Lower bounds from smaller clusters, for charges (+2, +2, −1, −1, −2) of masses (∞, 2, 1, 1, 1) in a plane

Five point charges move in a continuous plane, with H = Σ pᵢ²/2mᵢ + Σᵢ<ⱼ qᵢqⱼ/rᵢⱼ and ħ = 1. Particles 1 to 5 have charges +2, +2, −1, −1, −2 and masses ∞, 2, 1, 1, 1. E is the bottom of the spectrum, with identical particles symmetric in space. Labels such as 13 name groups of particles. Bound E by splitting H.

Bounds are rounded outwards (lower ones down, upper ones up). Gaps, and percentages of them, come from the printed numbers.

If H is split into pieces, E is at least the sum of their ground energies. An attraction −g/r with kinetic energy νk²/2, where the momentum k is conjugate to the separation, has the ground energy −2g²/ν. An isolated pair has ν = 1/mᵢ + 1/mⱼ:
attracting pairs | g | ν | energy alone
13, 14 | 2 | 1 | −8
15 | 4 | 1 | −32
23, 24 | 2 | 1.5 | −16/3
25 | 4 | 1.5 | −64/3

Drop the repulsions (12, 34, 35, 45) and divide each particle's kinetic energy equally among its attractions. Rounded down, the pairs get ν₁₃ = ν₁₄ = ν₁₅ = 0.5; ν₂₃ = ν₂₄ = ν₂₅ = 2/3, so E ≥ −2[2 × 4/0.5 + 16/0.5 + 2 × 4/(2/3) + 16/(2/3)] = −168.00. Better, particle 2 gives all to 25; 3 gives 0.5 to 13 and 0.5 to 23; 4 gives 0.5 to 14 and 0.5 to 24; 5 gives 0.75 to 15 and 0.25 to 25. Then ν₁₃ = ν₁₄ = ν₂₃ = ν₂₄ = 0.5; ν₁₅ = ν₂₅ = 0.75, and E ≥ −2[4 × 4/0.5 + 2 × 16/0.75] ≥ −149.34.

Any combination Σcₙpₙ with cⱼ − cᵢ = 1 (and c₁ = 0) is conjugate to the separation of i and j. A semidefinite program picks
k₁₃ = 0.1p₂ + p₃ + 0.03p₄ + 0.03p₅, ν₁₃ = 0.624
k₁₄ = 0.1p₂ + 0.03p₃ + p₄ + 0.03p₅, ν₁₄ = 0.624
k₁₅ = 0.28p₂ + 0.07p₃ + 0.07p₄ + p₅, ν₁₅ = 0.788
k₂₃ = −0.29p₂ + 0.71p₃ − 0.05p₄ − 0.06p₅, ν₂₃ = 0.705
k₂₄ = −0.29p₂ − 0.05p₃ + 0.71p₄ − 0.06p₅, ν₂₄ = 0.705
k₂₅ = −0.55p₂ − 0.1p₃ − 0.1p₄ + 0.45p₅, ν₂₅ = 1.003
To three decimals, Σνk² is 0.496p₂² + 0.996p₃² + 0.996p₄² + 0.997p₅² + 0.001p₂·p₅ + 0.003p₃·p₄ + 0.003p₃·p₅ + 0.003p₄·p₅, and twice the kinetic energy is 0.5p₂² + p₃² + p₄² + p₅². Unrounded, the latter minus the former is positive semidefinite. So E ≥ −2[2 × 4/0.624 + 16/0.788 + 2 × 4/0.705 + 16/1.003] ≥ −120.85.

A triple can also keep part of a repulsion. Each takes a positive part of the kinetic form, which fixes its three ν (rounded here, with their shares of the isolated values; the rest of each is spent in triples that lack that pair). Its energy is at least inf (hφ)/φ for its Hamiltonian h and any φ > 0 (Barta). Here log φ is a polynomial of 255 terms in compactified distances, and Bernstein expansions verify the infimum. With optimized shares:
134: potential −0.1/r₁₃ − 0.1/r₁₄ + 0.11/r₃₄, with ν₁₃ = 0.03550 (3.6%), ν₁₄ = 0.03550 (3.6%), ν₃₄ = 0.05014 (2.5%). Its pair 13 alone would have −0.563, and the triple is above −0.604.
135 (and likewise 145): potential −1.44/r₁₃ − 0.9/r₁₅ + 1.36/r₃₅, with ν₁₃ = 0.4791 (48%), ν₁₅ = 0.1982 (20%), ν₃₅ = 0.4557 (23%). Its pair 13 alone would have −8.656, and the triple is above −8.778.
234: potential −0.72/r₂₃ − 0.72/r₂₄ + 0.89/r₃₄, with ν₂₃ = 0.3082 (21%), ν₂₄ = 0.3082 (21%), ν₃₄ = 0.1030 (5.2%). Its pair 23 alone would have −3.364, and the triple is above −3.537.
235 (and likewise 245): potential −0.72/r₂₃ − 0.4/r₂₅ + 0.64/r₃₅, with ν₂₃ = 0.3361 (22%), ν₂₅ = 0.1276 (8.5%), ν₃₅ = 0.0785 (3.9%). Its pair 23 alone would have −3.085, and the triple is above −3.142.
123 (and likewise 124): potential −0.46/r₁₃ − 0.56/r₂₃ + 0.32/r₁₂, with ν₁₃ = 0.2801 (28%), ν₂₃ = 0.3638 (24%), ν₁₂ = 0.0118 (2.4%). Its pair 23 alone would have −1.724, and the triple is above −3.000, by a smaller φ of 71 terms.
125: potential −2.2/r₁₅ − 3.2/r₂₅ + 3.36/r₁₂, with ν₁₅ = 0.5849 (58%), ν₂₅ = 1.0514 (70%), ν₁₂ = 0.1293 (26%). Its pair 25 alone would have −19.48, and the triple is above −19.716.
So E ≥ −0.604 − 2 × 8.778 − 3.537 − 2 × 3.142 − 2 × 3.000 − 19.716 ≥ −53.70.

From above, 300 correlated Gaussians give E ≤ −42.85, in ball arithmetic. Relative to that energy:
pieces | E ≥ | gap | seconds
pairs, equal shares | −168.00 | 292% | –
pairs, tuned shares | −149.34 | 249% | –
pairs, mixed momenta | −120.85 | 182% | 0.02
triples | −53.70 | 25% | 320
Thus −53.70 ≤ E ≤ −42.85, from the row for triples. Triples close 86% of the gap that pairs leave.

The rest is uncertified. The triples' own trial energies add up to −52.59, so up to about 10% of their gap comes from bounding them, and the rest from the splitting. With the repulsions dropped, the best triples would give about −113. In the Gaussian state the repulsion is 18.4 (12), 2.93 (34) and 15.7 (35, 45), or 47% of the pairs' gap of 78.00. Each triple's mean in that state exceeds its bound. The last column is the loss, relative to |E|, of the best splitting without that triple and its copies.
triple | mean | excess, over all copies | loss without it
134 | −0.400 | 0.204 | under 0.5%
135 (×2) | −7.278 | 3.000 | 13%
234 | −2.161 | 1.376 | 1.6%
235 (×2) | −1.812 | 2.660 | 7.1%
123 (×2) | −2.065 | 1.870 | 2.2%
125 | −17.985 | 1.731 | 49%

The relaxations' optimal ⟨1/r⟩, beside the Gaussian state's:
pairs | coupling | pairs' optimum | triples' optimum | Gaussians
12 | +4 | dropped | 4.0 | 4.61
13, 14 | −2 | 12.8 | 7.2 | 4.98
15 | −4 | 20.3 | 12 | 14.0
23, 24 | −2 | 11.3 | 6.3 | 4.77
25 | −4 | 16.0 | 8.3 | 6.93
34 | +1 | dropped | 2.3 | 2.93
35, 45 | +2 | dropped | 2.6 | 3.93